A lower bound worked in full for hydrogen selenide (H₂Se) with Se–H at 1.8 Å, (4e, 4o)

The model geometry is C2v, with these bond lengths in Å: each Se–H 1.47. Angle: H1–Se–H2 91°. From there Se–H1 and Se–H2 are set to 1.8 Å, the pieces moving rigidly. H is the Coulomb Hamiltonian of 4 electrons in the 4 natural orbitals of a ¹A₁ CASSCF/cc-pVDZ solution, with 16 inner orbitals (8 a₁, 1 a₂, 4 b₁, 3 b₂) kept full.

Orbitals (C2v labels; main atomic weights):
1 (a₁): σ(Se–H); Se 4p 59%, H 1s 41%
2 (b₂): σ(Se–H); Se 4p 51%, H 1s 48%
3 (b₂): σ*(Se–H); H 1s 51%, Se 4p 49%
4 (a₁): σ*(Se–H); H 1s 54%, Se 4p 39%

With E_pq = Σ_σ a†_pσ a_qσ, and leaving out the constant energy of the nuclei and inner orbitals, H = Σ h_pq E_pq + ½ Σ (pq|rs)(E_pq E_rs − δ_qr E_ps). The integrals below, rounded to whole millihartrees (mEh), define this finite model, whose lower bounds say nothing about the continuum. Those not related to them by permutation symmetry are zero.
h₁₁ = −1478, h₂₂ = −1497, h₃₃ = −1143, h₄₄ = −1156, h₁₄ = 47, h₂₃ = 29
(11|11) = 372, (22|22) = 383, (33|33) = 387, (44|44) = 409, (11|22) = 360, (11|33) = 356, (11|44) = 379, (22|33) = 374, (22|44) = 375, (33|44) = 376
(12|12) = 82, (13|13) = 60, (14|14) = 86, (23|23) = 93, (24|24) = 66, (34|34) = 96
(11|14) = −11, (11|23) = 10, (12|13) = 55, (12|24) = 57, (12|34) = 83, (13|24) = 60, (13|34) = 64, (14|22) = 14, (14|23) = 74, (14|33) = 11, (14|44) = 7, (22|23) = 7, (23|44) = 28, (24|34) = 68

Enclose its lowest singlet energy E by a trial state and a certificate short enough to check.

Energy bounds are rounded outwards (lower ones down, upper ones up), and floors on eigenvalues and the certificate's constant are rounded down. Gaps come from the printed energies.

The determinant Φ with occupations |2200⟩ has E₀ = 2h₁₁ + 2h₂₂ + (11|11) + (22|22) + 4(11|22) − 2(12|12) = −3919. These orthogonal functions have its spin:
E₃₂²Φ/2, with coupling to Φ (23|23) = 93, lies −2h₂₂ + 2h₃₃ − (22|22) + (33|33) − 4(11|22) + 4(11|33) + 2(12|12) − 2(13|13) = 740 above it
E₄₁²Φ/2, with coupling to Φ (14|14) = 86, lies −2h₁₁ + 2h₄₄ − (11|11) + (44|44) − 4(11|22) + 4(22|44) + 2(12|12) − 2(24|24) = 773 above it
E₃₁E₄₂Φ, with squared norm 4 and coupling to Φ 4(13|24) − 2(14|23) = 92
E₄₂²Φ/2, with coupling to Φ (24|24) = 66
E₃₁²Φ/2, with coupling to Φ (13|13) = 60
On Φ and these, H − E₀ has the lower triangle [0; 93, 740; 86, 0, 773; 92, −314, −314, 3250; 66, 96, 82, 74, 776; 60, 82, 96, 74, 0, 719]. The coefficients 1, −0.13, −0.11, −0.05, −0.05, −0.05 give E ≤ −3919 − 33.7022/1.044 ≤ −3951.28. Full CI, which is numerically exact, gives E ≤ −3975.457, so the correlation energy E₀ − E is 56.457 mEh.

On 4 electrons, H is a sum over pairs of K = (h + h′)/3 + v, where h and h′ act on the pair's two electrons and v is their repulsion. A singlet has on average 3 singlet and 3 triplet pairs. Each costs at least K's lowest eigenvalue for its spin (the D condition). The normalized pair 11 has 2×(−1478)/3 + 372 = −613.3, and 12 has (−1478 − 1497)/3 + 360 ± 82. Here are K's blocks, as rounded lower triangles, each with a floor on its eigenvalues that was proved by exact elimination.
Singlet 11, 14, 22, 23, 33, 44: [−613.3; 6.6, −413.0; 82.0, 80.6, −615.0; 77.8, 143.0, 23.6, −413.0; 60.0, 90.5, 93.0, 13.7, −375.0; 86.0, 32.1, 66.0, 96.2, 96.0, −361.7] ≥ −721.3
Singlet 12, 13, 24, 34: [−549.7; 74.7, −457.7; 86.7, 157.0, −443.3; 134.0, 90.7, 105.7, −294.3] ≥ −618.5
Triplet 12, 13, 24, 34: [−713.7; −35.3, −577.7; 27.3, 9.0, −575.3; −14.0, 37.3, −30.3, −486.3] ≥ −727.8
Triplet 14, 23: [−585.0; 23.0, −599.0] ≥ −616.1
So E ≥ −3×721.3 − 3×727.8 = −4347.3, a gap of 659% of the correlation energy.

Holes give the Q condition. The full shell has the Fock elements F₁₁ = −1478 + 372 + 2×360 − 82 + 2×356 − 60 + 2×379 − 86 = 856, F₂₂ = −1497 + 383 + 2×360 − 82 + 2×374 − 93 + 2×375 − 66 = 863, F₃₃ = −1143 + 387 + 2×356 − 60 + 2×374 − 93 + 2×376 − 96 = 1207, F₄₄ = −1156 + 409 + 2×379 − 86 + 2×375 − 66 + 2×376 − 96 = 1265, F₁₄ = −28 and F₂₃ = −11, and the energy tr(h + F) = −1083. Its 4 holes have −F for h and the same repulsion, and form 3 singlet and 3 triplet pairs.
Singlet 11, 14, 22, 23, 33, 44: [−198.7; −2.4, −242.0; 82.0, 80.6, −192.3; 77.8, 143.0, 15.1, −223.0; 60.0, 90.5, 93.0, 5.2, −417.7; 86.0, 23.1, 66.0, 96.2, 96.0, −434.3] ≥ −557.1
Singlet 12, 13, 24, 34: [−131.0; 68.7, −271.7; 80.3, 157.0, −268.3; 134.0, 84.3, 99.7, −352.0] ≥ −439.5
Triplet 12, 13, 24, 34: [−295.0; −41.3, −391.7; 33.7, 9.0, −400.3; −14.0, 43.7, −36.3, −544.0] ≥ −564.3
Triplet 14, 23: [−414.0; 23.0, −409.0] ≥ −434.7
So E ≥ −1083 − 3×557.1 − 3×564.3 = −4447.2, a gap of 836%.

Subtracting squares first does better. Let γ_pq = ⟨E_pq⟩ and Γ_pq,rs = Σ_στ ⟨a†_pσ a†_qτ a_sτ a_rσ⟩ = Γ_qp,sr = Γ_rs,pq in a real state, so that ⟨H⟩ = Σ h_pq γ_pq + ½ Σ (pr|qs) Γ_pq,rs. ‖B‖² is ⟨B†B⟩ summed over any spin components, P†_pq = a†_p↑a†_q↓ + a†_q↑a†_p↓ (one term if p = q), and σ_pq = a†_p σ a_q with Pauli's matrices.
s₁ = ‖P†₁₂ + 0.51P†₁₃ + 0.49P†₂₄ + 0.2P†₃₄‖² = 3.0804 − 1.2601γ₁₁ − 1.2401γ₂₂ − 0.3001γ₃₃ − 0.2801γ₄₄ − 1.184γ₁₄ − 1.216γ₂₃ + Γ₁₂,₁₂ + Γ₁₂,₂₁ + 0.2601Γ₁₃,₁₃ + 0.2601Γ₁₃,₃₁ + 0.2401Γ₂₄,₂₄ + 0.2401Γ₂₄,₄₂ + 0.04Γ₃₄,₃₄ + 0.04Γ₃₄,₄₃ + 1.02Γ₁₂,₁₃ + 0.98Γ₁₂,₂₄ + 1.02Γ₁₂,₃₁ + 0.4Γ₁₂,₃₄ + 0.98Γ₁₂,₄₂ + 0.4Γ₁₂,₄₃ + 0.4998Γ₁₃,₂₄ + 0.204Γ₁₃,₃₄ + 0.4998Γ₁₃,₄₂ + 0.204Γ₁₃,₄₃ + 0.196Γ₂₄,₃₄ + 0.196Γ₂₄,₄₃
s₂ = ‖P†₂₂ + 0.86P†₁₁ + 0.21P†₃₃ + 0.19P†₄₄‖² = 1.8198 − 0.7396γ₁₁ − γ₂₂ − 0.0441γ₃₃ − 0.0361γ₄₄ + 0.3698Γ₁₁,₁₁ + 0.5Γ₂₂,₂₂ + 0.02205Γ₃₃,₃₃ + 0.01805Γ₄₄,₄₄ + 0.86Γ₁₁,₂₂ + 0.1806Γ₁₁,₃₃ + 0.1634Γ₁₁,₄₄ + 0.21Γ₂₂,₃₃ + 0.19Γ₂₂,₄₄ + 0.0399Γ₃₃,₄₄
s₃ = ‖P†₂₂ + 0.87P†₁₄ + 0.82P†₂₃ + 0.19P†₃₃‖² = 3.8947 − 0.7569γ₁₁ − 1.6724γ₂₂ − 0.7085γ₃₃ − 0.7569γ₄₄ − 1.9516γ₂₃ + 0.7569Γ₁₄,₁₄ + 0.7569Γ₁₄,₄₁ + 0.5Γ₂₂,₂₂ + 0.6724Γ₂₃,₂₃ + 0.6724Γ₂₃,₃₂ + 0.01805Γ₃₃,₃₃ + 1.74Γ₁₄,₂₂ + 1.4268Γ₁₄,₂₃ + 1.4268Γ₁₄,₃₂ + 0.3306Γ₁₄,₃₃ + 1.64Γ₂₂,₂₃ + 0.19Γ₂₂,₃₃ + 0.3116Γ₂₃,₃₃
s₄ = ‖P†₁₁ + 0.94P†₂₃ + 0.5P†₁₄ + 0.19P†₄₄‖² = 3.3033 − 1.25γ₁₁ − 0.8836γ₂₂ − 0.8836γ₃₃ − 0.2861γ₄₄ − 1.19γ₁₄ + 0.5Γ₁₁,₁₁ + 0.25Γ₁₄,₁₄ + 0.25Γ₁₄,₄₁ + 0.8836Γ₂₃,₂₃ + 0.8836Γ₂₃,₃₂ + 0.01805Γ₄₄,₄₄ + Γ₁₁,₁₄ + 1.88Γ₁₁,₂₃ + 0.19Γ₁₁,₄₄ + 0.94Γ₁₄,₂₃ + 0.94Γ₁₄,₃₂ + 0.19Γ₁₄,₄₄ + 0.3572Γ₂₃,₄₄
s₅ = ‖E₁₄ + 0.83E₂₃ + 0.24E₄₁ + 0.23E₃₂‖² = 0.0576γ₁₁ + 0.0529γ₂₂ + 0.6889γ₃₃ + γ₄₄ + 1.0576Γ₁₄,₄₁ + 0.7418Γ₂₃,₃₂ + 0.48Γ₁₁,₄₄ + 0.8584Γ₁₂,₄₃ + 1.7704Γ₁₃,₄₂ + 0.3818Γ₂₂,₃₃
s₆ = ‖E₁₃ + 0.83E₂₄ + 0.14E₄₂ + 0.12E₃₁‖² = 0.0144γ₁₁ + 0.0196γ₂₂ + γ₃₃ + 0.6889γ₄₄ + 1.0144Γ₁₃,₃₁ + 0.7085Γ₂₄,₄₂ + 0.24Γ₁₁,₃₃ + 0.4792Γ₁₂,₃₄ + 1.6936Γ₁₄,₃₂ + 0.2324Γ₂₂,₄₄
s₇ = ‖σ₃₄ + 0.86σ₄₃ + 0.69σ₂₁ + 0.55σ₁₂‖² = 1.4283γ₁₁ + 0.9075γ₂₂ + 2.2188γ₃₃ + 3γ₄₄ − 1.5572Γ₁₂,₁₂ − 0.7786Γ₁₂,₂₁ − 3.4792Γ₃₄,₃₄ − 1.7396Γ₃₄,₄₃ − 2.277Γ₁₁,₂₂ − 2.326Γ₁₃,₂₄ − 4.652Γ₁₃,₄₂ − 2.2868Γ₁₄,₂₃ − 4.5736Γ₁₄,₃₂ − 5.16Γ₃₃,₄₄
s₈ = ‖P†₁₃ − 0.82P†₁₂ + 0.7P†₂₄ − 0.14P†₃₄‖² = 4.364 − 1.6724γ₁₁ − 1.1624γ₂₂ − 1.0196γ₃₃ − 0.5096γ₄₄ + 1.428γ₁₄ + 1.836γ₂₃ + 0.6724Γ₁₂,₁₂ + 0.6724Γ₁₂,₂₁ + Γ₁₃,₁₃ + Γ₁₃,₃₁ + 0.49Γ₂₄,₂₄ + 0.49Γ₂₄,₄₂ + 0.0196Γ₃₄,₃₄ + 0.0196Γ₃₄,₄₃ − 1.64Γ₁₂,₁₃ − 1.148Γ₁₂,₂₄ − 1.64Γ₁₂,₃₁ + 0.2296Γ₁₂,₃₄ − 1.148Γ₁₂,₄₂ + 0.2296Γ₁₂,₄₃ + 1.4Γ₁₃,₂₄ − 0.28Γ₁₃,₃₄ + 1.4Γ₁₃,₄₂ − 0.28Γ₁₃,₄₃ − 0.196Γ₂₄,₃₄ − 0.196Γ₂₄,₄₃
s₉ = ‖P†₂₄ − 0.78P†₁₃ − 0.09P†₁₂ − 0.01P†₃₄‖² = 3.2332 − 0.6165γ₁₁ − 1.0081γ₂₂ − 0.6085γ₃₃ − 1.0001γ₄₄ + 0.1644γ₁₄ − 0.1204γ₂₃ + 0.0081Γ₁₂,₁₂ + 0.0081Γ₁₂,₂₁ + 0.6084Γ₁₃,₁₃ + 0.6084Γ₁₃,₃₁ + Γ₂₄,₂₄ + Γ₂₄,₄₂ + 0.0001Γ₃₄,₃₄ + 0.0001Γ₃₄,₄₃ + 0.1404Γ₁₂,₁₃ − 0.18Γ₁₂,₂₄ + 0.1404Γ₁₂,₃₁ + 0.0018Γ₁₂,₃₄ − 0.18Γ₁₂,₄₂ + 0.0018Γ₁₂,₄₃ − 1.56Γ₁₃,₂₄ + 0.0156Γ₁₃,₃₄ − 1.56Γ₁₃,₄₂ + 0.0156Γ₁₃,₄₃ − 0.02Γ₂₄,₃₄ − 0.02Γ₂₄,₄₃

In ⟨H⟩ − 108.3s₁ − 113.8s₂ − 50s₃ − 46s₄ − 58s₅ − 45s₆ − 10s₇ − 10.7s₈ − 5.7s₉, these coefficients change:
constant: −3.0804×108.3 − 1.8198×113.8 − 3.8947×50 − 3.3033×46 − 4.364×10.7 − 3.2332×5.7 ≥ −952.52
γ₁₁: −1478 + 1.2601×108.3 + 0.7396×113.8 + 0.7569×50 + 1.25×46 − 0.0576×58 − 0.0144×45 − 1.4283×10 + 1.6724×10.7 + 0.6165×5.7 ≈ −1158.88
γ₂₂: −1497 + 1.2401×108.3 + 113.8 + 1.6724×50 + 0.8836×46 − 0.0529×58 − 0.0196×45 − 0.9075×10 + 1.1624×10.7 + 1.0081×5.7 ≈ −1119.47
γ₃₃: −1143 + 0.3001×108.3 + 0.0441×113.8 + 0.7085×50 + 0.8836×46 − 0.6889×58 − 45 − 2.2188×10 + 1.0196×10.7 + 0.6085×5.7 ≈ −1122.18
γ₄₄: −1156 + 0.2801×108.3 + 0.0361×113.8 + 0.7569×50 + 0.2861×46 − 58 − 0.6889×45 − 3×10 + 0.5096×10.7 + 1.0001×5.7 ≈ −1178.4
γ₁₄: 94 + 1.184×108.3 + 1.19×46 − 1.428×10.7 − 0.1644×5.7 ≈ 260.75
γ₂₃: 58 + 1.216×108.3 + 1.9516×50 − 1.836×10.7 + 0.1204×5.7 ≈ 268.31
Γ₁₁,₁₁: 186 − 0.3698×113.8 − 0.5×46 ≈ 120.92
Γ₁₂,₁₂: 360 − 108.3 + 1.5572×10 − 0.6724×10.7 − 0.0081×5.7 ≈ 260.03
Γ₁₂,₂₁: 82 − 108.3 + 0.7786×10 − 0.6724×10.7 − 0.0081×5.7 ≈ −25.75
Γ₁₃,₁₃: 356 − 0.2601×108.3 − 10.7 − 0.6084×5.7 ≈ 313.66
Γ₁₃,₃₁: 60 − 0.2601×108.3 − 1.0144×45 − 10.7 − 0.6084×5.7 ≈ −27.98
Γ₁₄,₁₄: 379 − 0.7569×50 − 0.25×46 ≈ 329.66
Γ₁₄,₄₁: 86 − 0.7569×50 − 0.25×46 − 1.0576×58 ≈ −24.69
Γ₂₂,₂₂: 191.5 − 0.5×113.8 − 0.5×50 = 109.6
Γ₂₃,₂₃: 374 − 0.6724×50 − 0.8836×46 ≈ 299.73
Γ₂₃,₃₂: 93 − 0.6724×50 − 0.8836×46 − 0.7418×58 = −24.29
Γ₂₄,₂₄: 375 − 0.2401×108.3 − 0.49×10.7 − 5.7 ≈ 338.05
Γ₂₄,₄₂: 66 − 0.2401×108.3 − 0.7085×45 − 0.49×10.7 − 5.7 ≈ −2.83
Γ₃₃,₃₃: 193.5 − 0.02205×113.8 − 0.01805×50 ≈ 190.09
Γ₃₄,₃₄: 376 − 0.04×108.3 + 3.4792×10 − 0.0196×10.7 − 0.0001×5.7 ≈ 406.25
Γ₃₄,₄₃: 96 − 0.04×108.3 + 1.7396×10 − 0.0196×10.7 − 0.0001×5.7 ≈ 108.85
Γ₄₄,₄₄: 204.5 − 0.01805×113.8 − 0.01805×46 ≈ 201.62
Γ₁₁,₁₄: −22 − 46 = −68
Γ₁₁,₂₂: 82 − 0.86×113.8 + 2.277×10 ≈ 6.9
Γ₁₁,₂₃: 110 − 1.88×46 = 23.52
Γ₁₁,₃₃: 60 − 0.1806×113.8 − 0.24×45 ≈ 28.65
Γ₁₁,₄₄: 86 − 0.1634×113.8 − 0.19×46 − 0.48×58 ≈ 30.83
Γ₁₂,₁₃: 20 − 1.02×108.3 + 1.64×10.7 − 0.1404×5.7 ≈ −73.72
Γ₁₂,₂₄: 114 − 0.98×108.3 + 1.148×10.7 + 0.18×5.7 ≈ 21.18
Γ₁₂,₃₁: 110 − 1.02×108.3 + 1.64×10.7 − 0.1404×5.7 ≈ 16.28
Γ₁₂,₃₄: 120 − 0.4×108.3 − 0.4792×45 − 0.2296×10.7 − 0.0018×5.7 ≈ 52.65
Γ₁₂,₄₂: 28 − 0.98×108.3 + 1.148×10.7 + 0.18×5.7 ≈ −64.82
Γ₁₂,₄₃: 148 − 0.4×108.3 − 0.8584×58 − 0.2296×10.7 − 0.0018×5.7 ≈ 52.43
Γ₁₃,₂₄: 166 − 0.4998×108.3 + 2.326×10 − 1.4×10.7 + 1.56×5.7 ≈ 129.04
Γ₁₃,₃₄: 128 − 0.204×108.3 + 0.28×10.7 − 0.0156×5.7 ≈ 108.81
Γ₁₃,₄₂: 148 − 0.4998×108.3 − 1.7704×58 + 4.652×10 − 1.4×10.7 + 1.56×5.7 ≈ 31.62
Γ₁₃,₄₃: 22 − 0.204×108.3 + 0.28×10.7 − 0.0156×5.7 ≈ 2.81
Γ₁₄,₂₂: 114 − 1.74×50 = 27
Γ₁₄,₂₃: 166 − 1.4268×50 − 0.94×46 + 2.2868×10 ≈ 74.29
Γ₁₄,₃₂: 120 − 1.4268×50 − 0.94×46 − 1.6936×45 + 4.5736×10 ≈ −25.06
Γ₁₄,₃₃: 128 − 0.3306×50 = 111.47
Γ₁₄,₄₄: 14 − 0.19×46 = 5.26
Γ₂₂,₂₃: 14 − 1.64×50 = −68
Γ₂₂,₃₃: 93 − 0.21×113.8 − 0.19×50 − 0.3818×58 ≈ 37.46
Γ₂₂,₄₄: 66 − 0.19×113.8 − 0.2324×45 = 33.92
Γ₂₃,₃₃: −0.3116×50 = −15.58
Γ₂₃,₄₄: 136 − 0.3572×46 ≈ 119.57
Γ₂₄,₃₄: 56 − 0.196×108.3 + 0.196×10.7 + 0.02×5.7 ≈ 36.98
Γ₂₄,₄₃: 136 − 0.196×108.3 + 0.196×10.7 + 0.02×5.7 ≈ 116.98
Γ₃₃,₄₄: 96 − 0.0399×113.8 + 5.16×10 ≈ 143.06
Sharing each, unrounded, among its equal moments gives new integrals, and a new K.
Singlet 11, 14, 22, 23, 33, 44: [−530.75; 13.38, −474.12; 6.90, 19.09, −527.12; 16.63, 24.62, 15.16, −471.77; 28.65, 78.82, 37.46, 52.23, −367.94; 30.83, 65.18, 33.92, 84.55, 143.06, −382.37] ≥ −537.08
Singlet 12, 13, 24, 34: [−525.18; 16.00, −474.67; 21.63, 80.33, −430.73; 52.54, 99.27, 121.70, −251.75] ≥ −537.09
Triplet 12, 13, 24, 34: [−473.67; −0.28, −418.70; −0.46, 48.71, −425.07; 0.11, 9.54, 4.72, −469.46] ≥ −473.70
Triplet 14, 23: [−424.75; 49.67, −423.19] ≥ −473.66
So E ≥ −952.52 − 3×537.09 − 3×473.70 = −3984.89, a gap of 17%, and with the short trial state −3984.89 ≤ E ≤ −3951.28.

What each square buys, with the weights optimized afresh each time:
square | E ≥ with those up to it | E ≥ with all but it
s₁ | −4171.6 | −4183
s₂ | −4071.3 | −4122.8
s₃ | −4046.0 | −4031.0
s₄ | −4016.5 | −4018.5
s₅ | −4002.4 | −4004.3
s₆ | −3992.7 | −3984.8
s₇ | −3989.9 | −3992.6
s₈ | −3981.5 | −3989.9
s₉ | −3981.2 | −3981.5

A semidefinite program over all squares of aa, a†a† and a†a (DQG) certifies −3976.779 (a gap of 2.3%, in 0.02 s). Adding T1 and T2′, the sums of two squares of cubic operators whose three-electron terms cancel, gives −3975.464 (a gap of 0.012%, in 0.04 s).